Order of two Bloch levels at X in a tetragonal lattice with space group P4/mmm

A particle in the infinite continuum has H = −∇² + V, with

V = 0.3 C₁ + 0.1 C₂ + 0.1 C₃
C₁ = cos z
C₂ = cos 2z
C₃ = cos x cos z + cos y cos z

The coordinates are the phases bᵢ·r of the cell's reciprocal basis, so ∇² = ∂x² + ∂y² + 0.25∂z², with energies in units of ħ²b₁²/2m. Reciprocal vectors G = (h, j, l) have integer entries, and |G|² = h² + j² + 0.25l².

At Bloch vector k = (1/2, 0, 0), sector A is even under (x, y, z) → (−x, y, z), (−x, −y, z) and (x, −y, −z). Sector B is even under (x, −y, z), and odd under (−x, y, z) and (−x, −y, −z). Bound their lowest levels, E_A and E_B, and Δ = E_B − E_A.

Bounds are rounded outwards (lower ones down, upper ones up). Percentages and bounds on Δ come from the printed numbers.

Term by term V ≥ −(0.3×1 + 0.1×1 + 0.1×2) = −0.6, and subdividing the cell proves V ≥ v = −0.401.

Sector A has symmetrized waves of kinetic energy 0.25, 0.5, 1.25, …, of which ten are needed.

function | kinetic energy t | mean square
f₁ = cos(x/2) | 0.25 | 1/2
f₂ = cos(x/2) cos z | 0.5 | 1/4
f₃ = cos(x/2) cos y | 1.25 | 1/4
f₄ = cos(x/2) cos 2z | 1.25 | 1/4
f₅ = cos(x/2) cos y cos z | 1.5 | 1/8
f₆ = cos(3x/2) | 2.25 | 1/2
f₇ = cos(x/2) cos y cos 2z | 2.25 | 1/8
f₈ = cos(3x/2) cos z | 2.5 | 1/4
f₉ = cos(x/2) cos 3z | 2.5 | 1/4
f₁₀ = cos(3x/2) cos 2z | 3.25 | 1/4

C₁f₁ = f₂
C₂f₁ = f₄
C₃f₁ = (1/2) f₂ + f₅ + (1/2) f₈
Vf₁ = 0.35 f₂ + 0.1 f₄ + 0.1 f₅ + 0.05 f₈
C₁f₂ = (1/2) f₁ + (1/2) f₄
C₂f₂ = (1/2) f₂ + (1/2) f₉
C₃f₂ = (1/4) f₁ + (1/2) f₃ + (1/4) f₄ + (1/4) f₆ + (1/2) f₇ + (1/4) f₁₀
Vf₂ = 0.175 f₁ + 0.05 f₂ + 0.05 f₃ + 0.175 f₄ + 0.025 f₆ + 0.05 f₇ + 0.05 f₉ + 0.025 f₁₀

So f₁ has energy θ = 0.25, and squared couplings (after normalization) w₂ = 0.35²/2 = 0.06125, w₄ = 0.1²/2 = 0.005, w₅ = 0.1²/4 = 0.0025 and w₈ = 0.05²/2 = 0.00125. Orthogonal to f₁ and f₂, H ≥ t + v ≥ 1.25 − 0.401 = 0.849. So E = 0.105 is a lower bound if the Schur complement of H − E on f₁ and f₂ is nonnegative. Each other function lowers that by at most the product of its couplings over t + v − E, which leaves 1/2 × [[a, b], [b, c]], with
a = 0.145 − 0.005/0.744 − 0.0025/0.994 − 0.00125/1.994 ≥ 0.1351
c = 0.2225 − 0.0165625/0.744 − 0.00125/1.744 − 0.00125/1.994 − 0.0003125/2.744 ≥ 0.1987
|b| = |0.175 − 0.00875/0.744| ≤ 0.1633
As a > 0 and ac ≥ b², E_A ≥ 0.105. From above, f₁ + u f₂ has energy (0.25 + 0.35 u + 0.275 u²)/(1 + 0.5 u²), and u = −0.8 gives E_A ≤ 0.111.

Sector B starts at t = 0.25, 0.5, 1.25, …, of which ten are needed.

function | t | mean square
g₁ = sin(x/2) | 0.25 | 1/2
g₂ = sin(x/2) cos z | 0.5 | 1/4
g₃ = sin(x/2) cos y | 1.25 | 1/4
g₄ = sin(x/2) cos 2z | 1.25 | 1/4
g₅ = sin(x/2) cos y cos z | 1.5 | 1/8
g₆ = sin(3x/2) | 2.25 | 1/2
g₇ = sin(x/2) cos y cos 2z | 2.25 | 1/8
g₈ = sin(3x/2) cos z | 2.5 | 1/4
g₉ = sin(x/2) cos 3z | 2.5 | 1/4
g₁₀ = sin(3x/2) cos 2z | 3.25 | 1/4

C₁g₁ = g₂
C₂g₁ = g₄
C₃g₁ = −(1/2) g₂ + g₅ + (1/2) g₈
Vg₁ = 0.25 g₂ + 0.1 g₄ + 0.1 g₅ + 0.05 g₈
C₁g₂ = (1/2) g₁ + (1/2) g₄
C₂g₂ = (1/2) g₂ + (1/2) g₉
C₃g₂ = −(1/4) g₁ + (1/2) g₃ − (1/4) g₄ + (1/4) g₆ + (1/2) g₇ + (1/4) g₁₀
Vg₂ = 0.125 g₁ + 0.05 g₂ + 0.05 g₃ + 0.125 g₄ + 0.025 g₆ + 0.05 g₇ + 0.05 g₉ + 0.025 g₁₀

Here θ = 0.25, and w₂ = 0.25²/2 = 0.03125, w₄ = 0.1²/2 = 0.005, w₅ = 0.1²/4 = 0.0025 and w₈ = 0.05²/2 = 0.00125. Keeping g₁ and g₂, with E = 0.163 below 1.25 − 0.401:
a = 0.087 − 0.005/0.686 − 0.0025/0.936 − 0.00125/1.936 ≥ 0.0763
c = 0.1935 − 0.0090625/0.686 − 0.00125/1.686 − 0.00125/1.936 − 0.0003125/2.686 ≥ 0.1787
|b| = |0.125 − 0.00625/0.686| ≤ 0.1159
As a > 0 and ac ≥ b², E_B ≥ 0.163. From above, g₁ + u g₂ has energy (0.25 + 0.25 u + 0.275 u²)/(1 + 0.5 u²), and u = −0.65 gives E_B ≤ 0.169.

So far 0.052 ≤ Δ ≤ 0.064, which already puts A lower. Now let P project on a sector's n functions of least kinetic energy, listed above or not. Ritz's upper bound ignores the rest. Schur's lower bound keeps the couplings to them, but lowers V to −0.401 among them. Aronszajn's lowers W = V + 0.401 ≥ 0 to WP(PWP)⁻¹PW, and also bounds the second level, which Temple's inequality needs.

sector | n | Ritz (upper) | Schur | Aronszajn | Temple | (upper − best lower)/splitting | time
A | 1 | 0.25 | −0.09 | 0.00 | −0.07 | 429% | 3 ms
A | 4 | 0.1096 | 0.1058 | 0.1062 | 0.1006 | 5.8% | 5 ms
A | 9 | 0.106758 | 0.106683 | 0.106685 | 0.106360 | 0.13% | 5 ms
A | 20 | 0.10669247 | 0.10669227 | 0.10669227 | 0.10669034 | 0.00034% | 6 ms
B | 1 | 0.25 | −0.03 | 0.03 | −0.07 | 378% | 4 ms
B | 4 | 0.1677 | 0.1639 | 0.1642 | 0.1574 | 6.0% | 4 ms
B | 9 | 0.164967 | 0.164909 | 0.164911 | 0.164609 | 0.096% | 4 ms
B | 20 | 0.16491718 | 0.16491697 | 0.16491698 | 0.16491456 | 0.00034% | 5 ms

Hence 0.05822451 ≤ Δ ≤ 0.05822491, and A is lower. Among all the levels at this k (uncertified), E_A is band 1 and E_B is band 2.

First-order perturbation theory gives Δ = 0, missing the splitting. Second order gives 0.25 − 0.06125/0.25 − 0.005/1 − 0.0025/1.25 − 0.00125/2.25 ≈ −0.003 for A, which is provably too low, by about 188% of |Δ|. For B it gives 0.25 − 0.03125/0.25 − 0.005/1 − 0.0025/1.25 − 0.00125/2.25 ≈ 0.117, which is provably too low, by about 82% of |Δ|.

Against E_B ≈ 0.16491699 (from a more precise calculation), at n = 9 the Ritz value, 0.16496635, is 0.00004936 too high and the Schur bound, 0.16490989, is 0.00000710 too low. The omitted part of the state has mean kinetic energy 3.3 and mean potential −0.02 (uncertified), where the bound assumes −0.401. Giving every omitted function the least of their kinetic energies, 3.25, makes the Schur bound 0.16490872, which multiplies its error by 1.2. Using the floor −0.6 instead makes the Schur bound 0.16490542, which multiplies its error by 1.6.